The transverse-field Ising model on a truncated tetrahedron, at Γ = 1

With Pauli matrices on 12 sites, H = C − Γ Σ Xᵢ and C = Σ J ZᵢZⱼ over 18 bonds:
J = −1 on the path 1–2–…–12, 1–11, 1–12, 2–4, 3–9, 5–7, 6–12, 8–10
Bound the lowest energy E₀.

Bounds are rounded outwards (lower ones down, upper ones up), and the values g(b) are rounded down before they are summed. Errors come from the printed bounds.

C is least, −18, in 2 configurations, such as all up. So −18 − 12×1 = −30 ≤ E₀ ≤ −18. Give each site half of its bonds' energy, of size at most ½Σ|J|. Xᵢ anticommutes with that, so E₀ ≥ −12×√(1² + 1.5²) ≥ −21.634.

No off-diagonal element is positive, so E₀ ≥ min Hψ/ψ over configurations, for any ψ > 0 (Barta). Take ψ = r^(C/2) with r = 0.61. If flipping site i raises C by 2bᵢ, then Hψ/ψ = Σ g(bᵢ) with g(b) = −b/2 − 0.61ᵇ, which is at least −1.727 at b = 3, −1.11 at 1, −1.14 at −1, −2.906 at −3. The worst configuration at each value of C:
C | configurations | down spins of the worst | Hψ/ψ
−18 | 2 | {} | 12g(3) ≥ −20.724
−12 | 32 | {1} | 8g(3) + 3g(1) + g(−3) ≥ −20.052
−10 | 66 | {2,3} | 7g(3) + 2g(1) + 3g(−1) ≥ −17.729
−8 | 120 | {1,2,3} | 5g(3) + 4g(1) + 3g(−1) ≥ −16.495
−6 | 296 | {1,3} | 5g(3) + 4g(1) + g(−1) + 2g(−3) ≥ −20.027
−4 | 480 | {1,3,4} | 4g(3) + 4g(1) + 2g(−1) + 2g(−3) ≥ −19.44
−2 | 582 | {1,2,3,5} | 2g(3) + 6g(1) + 2g(−1) + 2g(−3) ≥ −18.206
0 | 720 | {1,4,6} | 3g(3) + 3g(1) + 3g(−1) + 3g(−3) ≥ −20.649
2 | 768 | {1,3,4,6} | 2g(3) + 3g(1) + 4g(−1) + 3g(−3) ≥ −20.062
4 | 576 | {1,3,4,6,7} | g(3) + 3g(1) + 5g(−1) + 3g(−3) ≥ −19.475
6 | 310 | {1,3,5,8} | 4g(1) + 4g(−1) + 4g(−3) ≥ −20.624
8 | 120 | {1,3,4,6,8} | 2g(1) + 6g(−1) + 4g(−3) ≥ −20.684
10 | 24 | {1,3,4,6,7,10} | 8g(−1) + 4g(−3) ≥ −20.744
So Barta's bound is E₀ ≥ −20.744.

The eigenvector certifies −20.03190 ≤ E₀ ≤ −20.03189. It has mean X ≈ 0.34, and weight ≈ 0.70 on the 2 minima of C. Optimized Barta and Rayleigh bounds, with sizes counted after symmetry, and errors from that upper end relative to the 2.03189 that it gains below −18:
  log ψ ∝ C (1 parameter): −20.726 (34%) and −19.380 (32%)
  a weight per bond (2 parameters): −20.620 (29%) and −19.448 (29%)
  + ZᵢZⱼ at distance 2 (3 parameters): −20.380 (17%) and −19.910 (6.0%)
  + all ZᵢZⱼ (5 parameters): −20.216 (9.1%) and −19.962 (3.4%)
  + any function of each bᵢ (6 parameters): −20.113 (4.0%) and −19.996 (1.8%)
Minimizing ⟨H⟩ subject only to ⟨O†O⟩ ≥ 0 needs no enumeration. It gives −20.348 (16%; 16 moments) with O spanned by 1 and single Paulis, −20.348 (16%; 34 moments) with bond ZZ too and −20.056 (1.2%; 202 moments, 0.2 s) with all bond strings.

The two simple lower bounds at other fields, each retuned:
Γ | anticommutation ≥ | r | Barta ≥ | E₀ ≤
0.25 | −18.25 | 0.37 | −18.16 | −18.12
3 | −40.25 | 0.8372 | −39.13 | −37.71
10 | −121.35 | 0.95 | −120.89 | −120.46